Glauber dynamics of the Ising ferromagnet in a field on the honeycomb lattice with a site on every edge

Every site of the honeycomb lattice with a site on every edge (each corner site has 3 neighbours; each edge site has 2 neighbours) has a spin + or −. A configuration's weight has a factor 4 per bond with equal spins and 3 per +. At rate 1 each site is redrawn given the rest. Bound the generator's least nonzero decay rate Δ, for all large periodic systems whose sides are multiples of 6 cells.

All bounds and ranges are rounded outwards (lower limits down, upper ones up). The percentage width comes from the printed bounds.

Dobrushin's bound. A one-site difference between two coupled copies heals at rate 1. It spreads to a neighbour no faster than its influence, the total variation by which it changes that neighbour's law. So Δ ≥ 1 − Σ influence. Throughout, outside neighbours are treated as independent, even if shared or adjacent, which only adds cases. A site's law, as one neighbour (the partner) changes, with one row for each value of its odds:
other neighbours | odds +:− without the partner | P(+) if the partner is +, − | influence
corner site:
++ | 48:1 | 192/193, 12/13 | 180/2509
+− | 3:1 | 12/13, 3/7 | 45/91
−− | 3:16 | 3/7, 3/67 | 180/469
edge site:
+ | 12:1 | 48/49, 3/4 | 45/196
− | 3:4 | 3/4, 3/19 | 45/76
Here weighting corner and edge sites 4:3 multiplies each term by the neighbour's weight over the site's, and 1 − max((9/4)·45/76, (8/3)·45/91) is about −0.33, so it fails.

Pairs. Minus the generator is a sum H of projectors hₓ = 1 − (conditional average over site x), which commute unless adjacent, so H² ≥ H + Σ{h,h′} over bonds. Also {h,h′} ≥ −c(th + h′/t) for any t > 0, with c the two sites' maximal correlation given the rest. The largest distinct values:
their odds without each other | joint weights | c²
48:1, 12:1 | [[576,12], [3,1]] | 540²/(588·4·579·13) = 0.01647
48:1, 3:4 | [[576,192], [3,16]] | 8640²/(768·19·579·208) = 0.04248
3:1, 12:1 | [[144,3], [12,4]] | 540²/(147·16·156·7) = 0.1135
3:1, 3:4 | [[36,12], [3,16]] | 540²/(48·19·39·28) = 0.2928
3:16, 12:1 | [[144,3], [192,64]] | 8640²/(147·256·336·67) = 0.08812
3:16, 3:4 | [[9,3], [12,64]] | 540²/(12·76·21·67) = 0.2272
So c ≤ 0.5412. Then weighting corner and edge sites 5:4 multiplies each term by the neighbour's weight over the site's, and 1 − max((12/5)·0.5412, (5/2)·0.5412) is about −0.35, so it fails.

Clusters. A semidefinite program shares the products in H² among the bonds and the connected sets of k sites, so that each set's Σb{h,h′} + Σah is ≥ 0 for every boundary. Then Δ ≥ 1 − Σa, summed over the sets that contain a site.
k | shapes | boundary cases | Δ ≥ (each a constant) | Δ ≥ (each a depends on the neighbours) | unknowns in the latter | seconds
2 | 1 | 6 | fails (≈ −0.33) | fails (≈ −0.059) | 10 | 0.01
3 | 2 | 18 | fails (≈ −0.064) | 0.0401 | 33 | 0.04
4 | 2 | 22 | fails (≈ −0.045) | 0.116 | 48 | 0.1
5 | 3 | 37 | 0.0597 | 0.199 | 80 | 0.9
Without the positive products of non-neighbours, k = 5 gives none.

Upper bound. Δ ≤ ⟨H²⟩/⟨H⟩ for any test function. Take Σεₓuₓ, with u = 1, −1 on +, − and ε of one sign, of size 3:2 on corner and edge sites. With dₓ = hₓuₓ, the ratio is 1 + 2Σ_bonds Re(ε*ε′)⟨dd′⟩/Σ_sites |ε|²⟨d²⟩. Each average lies between its extremes over all boundary conditions of a surrounding patch:
patch | ⟨d²⟩ corner | ⟨d²⟩ edge | ⟨dd′⟩ | Δ ≤
5 sites (0.01 s) | 0.04 to 0.31 | 0.092 to 0.522 | −0.156 to −0.009 | 0.946
10 sites (0.02 s) | 0.042 to 0.149 | 0.095 to 0.2 | −0.0531 to −0.0101 | 0.857
14 sites (0.03 s) | 0.0427 to 0.0723 | 0.096 to 0.151 | −0.026 to −0.0102 | 0.765
20 sites (0.5 s) | 0.0427 to 0.0576 | 0.096 to 0.108 | −0.0154 to −0.0103 | 0.683
Per cell, the last is 1 + (−72·0.0103)/(18·0.0576 + 12·0.108). So 0.199 ≤ Δ ≤ 0.683, a width of 71% of the upper bound.